Bounds from closed walks for the Hubbard model on the tetragonal lattice at n = 1

Spin-½ electrons move on an infinite three-dimensional lattice. The bond vectors, in the lattice basis, are of two types:
  α (in the layers): (1,0,0), (0,1,0), with t = 1
  β (between layers): (0,0,1), with t = 0.8
Each site has six bonds.

  H = −Σ_bonds t T_ij + Σ_sites U d_i,

with T_ij = Σ_σ (c†_iσ c_jσ + h.c.), n_i = n_i↑ + n_i↓ and d_i = n_i↑ n_i↓. Here U = 8. There is n = 1 electron per site, and e is the ground-state energy per site. What do closed walks prove about e and ⟨d⟩?

Bounds are rounded outwards (lower ones down, upper ones up). Gaps come from the printed bounds.

The Langer–Mattis bound. The lattice is bipartite, so averaging over particle–hole conjugation makes every ⟨n_iσ⟩ = ½. Then b_iσ = (2n_i,−σ − 1)c_iσ has {b, b†} = 1 and ⟨{c, b†}⟩ = 0, so c and b obey Pauli's principle as two orbitals would. Since d = (c†b + b†c)/4 + n_σ/2, H is quadratic in them apart from U/4 per site, and a level ε of the hopping matrix gives the block [[ε, 1], [1, 0]] for each spin. Filling the negative levels gives
  e ≥ 2 − avg √(ε² + 4),
where avg is the mean over that matrix's spectrum. The Fermi sea in a staggered magnetic field ±Δ has ⟨d_i⟩ = ¼ − m_i², m_i being its staggered shift of ⟨n_i↑⟩. With |U|m² ≥ 2Δm − Δ²/|U|,
  e ≤ 2 + Δ²/8 − avg √(ε² + Δ²).

The band is ε = −2 cos k₁ − 2 cos k₂ − 1.6 cos k₃. Let w count the walks of j steps to each site, weighted by the product of their t. Then Σw², averaged over the start, is M_2j = avg ε^2j.
  From the origin, by j:
    1: 1 on (−1,0,0), (0,−1,0), (0,1,0), (1,0,0); 0.8 on (0,0,−1), (0,0,1). Σw² = 5.28.
    2: 5.28 on (0,0,0); 2 on (−1,−1,0), (−1,1,0), (1,−1,0), (1,1,0); 1.6 on (−1,0,−1), (−1,0,1), (0,−1,−1), (0,−1,1), (0,1,−1), (0,1,1), (1,0,−1), (1,0,1); 1 on (−2,0,0), (0,−2,0), (0,2,0), (2,0,0); 0.64 on (0,0,−2), (0,0,2). Σw² = 69.1776.
    3: 12.84 on 4 sites; 11.136 on (0,0,−1), (0,0,1); 4.8 on 8 sites; 3 on 8 sites; 2.4 on 8 sites; 1.92 on 8 sites; 1 on 4 sites; 0.512 on (0,0,−3), (0,0,3). Σw² ≈ 1243.9.
    4: 69.1776 on (0,0,0); 39.36 on 4 sites; 34.944 on 8 sites; 23.68 on 4 sites; 16.9984 on (0,0,−2), (0,0,2); 9.6 on 16 sites; 7.68 on 8 sites; 6 on 4 sites; 4 on 8 sites; 3.84 on 8 sites; 3.2 on 8 sites; 2.048 on 8 sites; 1 on 4 sites; 0.4096 on (0,0,−4), (0,0,4). Σw² ≈ 26028.
Carried on to j = 6, this gives M_2 = 5.28, M_4 = 69.1776, M_6 ≈ 1243.9, M_8 ≈ 26028, M_10 ≈ 593960 and M_12 ≈ 14334000. Numbers marked ≈ are rounded from exact fractions, which the later steps use.

In x = ε², the square root has negative even derivatives and positive odd ones. So Gauss's quadrature overestimates its mean, and Radau's, with an extra node at x = 0, underestimates it.
  One Gauss node, at M_2: e ≥ 2 − √(5.28 + 4) ≥ −1.0464.
  One Radau node, at M_4/M_2 = 3603/275 with weight M_2²/M_4 = 484/1201, and Δ = 3.5: 2 + 1.53125 − (717/1201) × 3.5 − (484/1201)√(3603/275 + 12.25) gives e ≤ −0.5873.
More nodes are zeros of the orthogonal polynomials P_(j+1) = εP_j − a_j P_(j−1), with a_j = 5.28, 2151/275, ≈8.1732, ≈7.5529, ≈8.0000, ≈7.7905. An equation with ≈ has rounded coefficients, and the nodes solve the exact one. Each sum is of weight × square root, and its bound is certified from unrounded values.
  Gauss, to M_6: x² − 21.275x + 43.154 ≈ 0 at 2.27078 and 19.00423; 0.82017 × 2.50415 + 0.17983 × 4.79627 ≈ 2.91634, so e ≥ −0.9164.
  Radau, to M_8, Δ = 3.5: x² − 28.828x + 142.11 ≈ 0 at 6.31143 and 22.51648; 0.41571 × 3.50000 + 0.48603 × 4.30830 + 0.09826 × 5.89631 ≈ 4.12832, so e ≤ −0.5970.
  Gauss, to M_10: x³ − 36.828x² + 312.31x − 345.24 ≈ 0 at 1.29673, 10.73859 and 24.79264; 0.66628 × 2.30146 + 0.27450 × 3.83909 + 0.05922 × 5.36588 ≈ 2.90501, so e ≥ −0.9051.
  Radau, to M_12, Δ = 3.5: x³ − 44.618x² + 536.9x − 1452.4 ≈ 0 at 3.80651, 14.50185 and 26.31010; 0.31689 × 3.50000 + 0.47501 × 4.00706 + 0.16965 × 5.17222 + 0.03845 × 6.20968 ≈ 4.12874, so e ≤ −0.5974.
Walks of 16 steps give −0.9035 ≤ e ≤ −0.5975, and of 24 or 32 steps give −0.9032 ≤ e ≤ −0.5975, in 0.1 s. By Radau's rule the lower formula is at most −0.9031.

Anderson's bound instead spreads one cell of H − μN over equivalent terms of an operator h on the sites 011 101 110 111 121 211, numbered from 1, and takes its lowest level over all particle numbers. Sites are named by position, so 100 is the site at (1,0,0). The best weights, at μ = 4, round to
  h = −2(T_14 + T_24 + T_45 + T_46)/4 − 0.8 T_34 + 0.56 d_3 + 7.44 d_4 − 0.28 n_3 − 3.72 n_4.
With 0, 1, 2, … electrons the lowest levels are about 0.00, −4.13, −5.14, −5.240, −5.240, −5.240, −5.240, −5.240, −5.240, −5.240, −5.14, −4.13, 0.00. The proved minimum gives e ≥ −5.2397 + 4 = −1.2397.
Below, U varies, and the best bounds' gap is relative to |upper bound|.
U | Langer–Mattis | cluster | upper bound | gap
2 | −1.4975 | −2.1096 | −1.3800 | 8.5%
4 | −1.2362 | −1.7496 | −0.9938 | 24%
8 | −0.9032 | −1.2397 | −0.5975 | 51%
16 | −0.5687 | −0.6977 | −0.3206 | 77%
32 | −0.3151 | −0.3203 | −0.1637 | 92%
The cluster is better in no row. At large U the two formulas tend to −10.56/|U| and −5.28/|U|.

Thus, at U = 8, −0.9032 ≤ e ≤ −0.5975. The lower bound comes from walks of 32 steps, by a separate certificate that is not shown. Since e is concave in U with slope ⟨d⟩, the chord to U = 32 gives ⟨d⟩ ≥ (−0.3151 + 0.5975)/24 ≥ 0.011, and that to U = 2 gives ⟨d⟩ ≤ (−0.5975 + 1.4975)/6 ≤ 0.150. Uncertified, the lower formula's slope is 0.063.